Building Bazley's bound for ¹Σg⁺, ³Σu⁺ and ¹Σu⁺ in He₄H₂⁸⁺ (line, R = 1.25 bohr)

Two electrons move in the continuum around fixed nuclei: He(1), H(1), He(2), He(3), H(2) and He(4) lie on a line in that order, with spacing R, where R = 1.25. In atomic units Ĥ = h₁ + h₂ + 1/r₁₂, with h = −∇²/2 − 2/r_He(1) − 1/r_H(1) − 2/r_He(2) − 2/r_He(3) − 1/r_H(2) − 2/r_He(4). Energies omit the nuclear repulsion, 4·2/1.25 + 4/1.25 + 2·2/2.5 + 2·4/2.5 + 1/3.75 + 2·4/3.75 + 2·2/5 + 4/6.25 = 18.24. The point group is D∞h, of whose rotations about the z axis only multiples of 45° are used to sort the states. In each of the sectors ¹Σg⁺ (totally symmetric), ³Σu⁺ (transforming like z) and ¹Σu⁺, the levels are E₀ ≤ E₁ ≤ …, with each multiplet counted once. Which configurations carry the lower bound on E₀?

Bounds are rounded outwards (lower ones down, upper ones up). Gaps and percentages come from the printed numbers.

The states of h below −2.56 are counted by the eigenvalues above 1 of its Birman–Schwinger kernel. Expanding that in 1710 Sturmians, with a bound on the rest, shows that eigenvalue number 17 is at most 0.984, so there are only 16: 4×σg + 4×σu + 2×πu + πg + δg. Gaussian orbitals |i⟩ approximate those, and πu + σu + σg more allow for correlation. Bounds on their residuals prove h ≥ Σ eᵢ|i⟩⟨i| − 2.56(1 − P), where P projects on all 20. These are the main ones used below, with their radius about the centre of charge, their mean inverse distance from each kind of centre (which shows where they sit) and their e:

orbital | √⟨r²⟩ | ⟨1/r_He(1)⟩ | ⟨1/r_H(1)⟩ | ⟨1/r_He(2)⟩ | e
1σg | 0.921 | 0.33 | 0.59 | 1.51 | −6.443
1σu | 1.41 | 0.39 | 0.72 | 1.26 | −5.514
2σg | 2.75 | 0.90 | 0.70 | 0.45 | −4.893
2σu | 2.81 | 0.96 | 0.59 | 0.56 | −4.748
3σg | 2.4 | 0.70 | 0.73 | 0.62 | −3.851
1πu | 1.6 | 0.32 | 0.49 | 0.76 | −3.826
3σu | 2.5 | 0.64 | 0.74 | 0.74 | −3.418
1πg | 2.3 | 0.37 | 0.53 | 0.55 | −3.249
4σg | 2.0 | 0.30 | 0.45 | 0.65 | −3.180
4σu | 2.9 | 0.35 | 0.49 | 0.41 | −2.641

Without repulsion a configuration has its bare energy, the sum of its e. A state with an electron outside P is only known to lie above −6.443 − 2.56 = −9.003, a ceiling on every bound from these orbitals. Bazley's projection restores part of the repulsion: by Cauchy–Schwarz, 1/r₁₂ is at least the operator that is (Q r₁₂ Q)⁻¹ on a set Q of configurations and 0 elsewhere, so that replacement lowers every level. A bound is set either by an eigenvalue of the matrix inside Q or by something left outside. Q starts from the lowest configuration. Each later step adds the lowest one outside if that holds the bound down, and otherwise the one that gains most at that step. The first few give a certificate: with their bare energies D on a diagonal and a rounded matrix M ≥ Q r₁₂ Q, completing squares in D + M⁻¹ − x leaves as many negative ones as there are eigenvalues below x. That is done with the exact M⁻¹ and shown rounded, without terms under 0.0005, and rounding M and x can leave it a little below the table's row for the same configurations. The conclusions use each table's last row, and not these short certificates.

¹Σg⁺ has 5·6/2 (σg⊗σg) + 5·6/2 (σu⊗σu) + 3·4/2 (πu⊗πu) + 1·2/2 (πg⊗πg) + 1·2/2 (δg⊗δg) = 38 configurations. From above, 256 correlated Gaussians give −11.8672, which leaves 1.0188 to recover from bare (1σg)².

added to Q | its bare energy | bound set by | E₀ ≥ | recovered
(1σg)² | −6.443 − 6.443 = −12.886 | Q's matrix | −12.035 | 83.5%
(1σu)² | −5.514 − 5.514 = −11.028 | Q's matrix | −12.006 | 86.4%
1σg 3σg | −6.443 − 3.851 = −10.294 | Q's matrix | −11.997 | 87.3%
1σg 2σg | −6.443 − 4.893 = −11.336 | Q's matrix | −11.985 | 88.4%
1σg 4σg | −6.443 − 3.180 = −9.623 | Q's matrix | −11.977 | 89.2%
1σu 2σu | −5.514 − 4.748 = −10.262 | Q's matrix | −11.970 | 89.9%
1σu 3σu | −5.514 − 3.418 = −8.932 | Q's matrix | −11.965 | 90.4%
all 38 |  | Q's matrix | −11.942 | 92.7%

For the first three, with x = −11.998:

rows of M | rows of M⁻¹, to four decimals | diagonal of D + M⁻¹ − x
1.176  −0.327  0.217 | 0.9073  0.1604  −0.0673 | 0.0193
−0.327  1.747  −0.246 | 0.1604  0.6093  0.0492 | 1.5793
0.217  −0.246  2.341 | −0.0673  0.0492  0.4386 | 2.1426

The quadratic form is about 2.143(v₃ − 0.031v₁ + 0.023v₂)² + 1.578(v₂ + 0.103v₁)² + 0.0006v₁². Outside Q nothing is below 1σg 2σg at −11.336, so E₀ ≥ −11.998, against the table's −11.997.

³Σu⁺ has 5·5 (σg⊗σu) + 3·1 (πu⊗πg) = 28 configurations. From above, 256 correlated Gaussians give −11.3520, which leaves 0.6050 to recover from bare 1σg 1σu.

added to Q | its bare energy | bound set by | E₀ ≥ | recovered
1σg 1σu | −6.443 − 5.514 = −11.957 | Q's matrix | −11.411 | 90.2%
1σu 2σg | −5.514 − 4.893 = −10.407 | Q's matrix | −11.400 | 92.1%
1σu 3σg | −5.514 − 3.851 = −9.365 | Q's matrix | −11.389 | 93.9%
1σg 2σu | −6.443 − 4.748 = −11.191 | Q's matrix | −11.384 | 94.7%
1σg 3σu | −6.443 − 3.418 = −9.861 | Q's matrix | −11.382 | 95.0%
2σu 3σg | −4.748 − 3.851 = −8.599 | Q's matrix | −11.380 | 95.4%
2σg 2σu | −4.893 − 4.748 = −9.641 | Q's matrix | −11.379 | 95.5%
all 28 |  | Q's matrix | −11.375 | 96.2%

For the first three, with x = −11.39:

rows of M | rows of M⁻¹, to four decimals | diagonal of D + M⁻¹ − x
1.831  −0.395  −0.279 | 0.5749  0.0815  0.0733 | 0.0079
−0.395  3.131  −0.381 | 0.0815  0.3367  0.0579 | 1.3197
−0.279  −0.381  2.610 | 0.0733  0.0579  0.3994 | 2.4244

The quadratic form is about 2.424(v₃ + 0.030v₁ + 0.024v₂)² + 1.318(v₂ + 0.060v₁)² + 0.0009v₁². Outside Q nothing is below 1σg 2σu at −11.191, so E₀ ≥ −11.39, against the table's −11.389.

¹Σu⁺ has 5·5 (σg⊗σu) + 3·1 (πu⊗πg) = 28 configurations. From above, 256 correlated Gaussians give −11.0528, which leaves 0.9042 to recover from bare 1σg 1σu.

added to Q | its bare energy | bound set by | E₀ ≥ | recovered
1σg 1σu | −6.443 − 5.514 = −11.957 | 1σg 2σu | −11.191 | 84.7%
1σg 2σu | −6.443 − 4.748 = −11.191 | Q's matrix | −11.124 | 92.1%
1σu 4σg | −5.514 − 3.180 = −8.694 | Q's matrix | −11.119 | 92.7%
1σg 3σu | −6.443 − 3.418 = −9.861 | Q's matrix | −11.114 | 93.2%
1σu 2σg | −5.514 − 4.893 = −10.407 | Q's matrix | −11.110 | 93.7%
1πu 1πg | −3.826 − 3.249 = −7.075 | Q's matrix | −11.107 | 94.0%
1σg 4σu | −6.443 − 2.641 = −9.084 | Q's matrix | −11.105 | 94.2%
all 28 |  | Q's matrix | −11.100 | 94.8%

For the first three, with x = −11.12:

rows of M | rows of M⁻¹, to four decimals | diagonal of D + M⁻¹ − x
1.178  −0.533  −0.165 | 0.9417  0.1831  0.0709 | 0.1047
−0.533  2.758  −0.042 | 0.1831  0.3983  0.0204 | 0.3273
−0.165  −0.042  2.299 | 0.0709  0.0204  0.4404 | 2.8664

The quadratic form is about 2.866(v₃ + 0.025v₁ + 0.007v₂)² + 0.327(v₂ + 0.558v₁)² + 0.0010v₁². Outside Q nothing is below 1σu 2σg at −10.407, so E₀ ≥ −11.12, against the table's −11.119.

Taking out of the full Q every configuration with an orbital of one symmetry lowers the bounds by:

orbitals | ¹Σg⁺ | ³Σu⁺ | ¹Σu⁺
σg | 0.944 (to bare (1σg)²) | 0.582 (to bare 1σg 1σu) | 0.857 (to bare 1σg 1σu)
σu | 0.041 | 0.582 (to bare 1σg 1σu) | 0.857 (to bare 1σg 1σu)
πu | 0.017 | 0.001 | 0.004
πg | under 0.001 | 0.001 | 0.004
δg | under 0.001 | unused | unused

The full bounds took 35 s. In the vector that attains each (uncertified), the slack comes from the projected repulsion and from replacing h by e. Those two parts reach from the unrounded bound up to that vector's own true energy, and so need not add up to the gap to the Gaussians' upper bound. That gap is also given relative to the ionization energy (the ion's ground energy, from a separate trial function, less this level's upper bound: −6.441 + 11.867 = 5.426 for ¹Σg⁺, −6.441 + 11.352 = 4.911 for ³Σu⁺, −6.441 + 11.052 = 4.611 for ¹Σu⁺).

sector | leading weights | true − projected repulsion | ⟨h₁ + h₂⟩ − bare | gap
¹Σg⁺ | (1σg)² 0.969, (1σu)² 0.015, 1σg 2σg 0.010 | 0.9792 − 0.8846 = 0.0946 | 0.0036 | 0.0748 (1.4%)
³Σu⁺ | 1σg 1σu 0.971, 1σg 2σu 0.022, 1σu 2σg 0.0043 | 0.5768 − 0.5546 = 0.0222 | 0.0038 | 0.0230 (0.47%)
¹Σu⁺ | 1σg 1σu 0.722, 1σg 2σu 0.272, 1σu 2σg 0.0032 | 0.7086 − 0.6388 = 0.0698 | 0.0040 | 0.0472 (1.0%)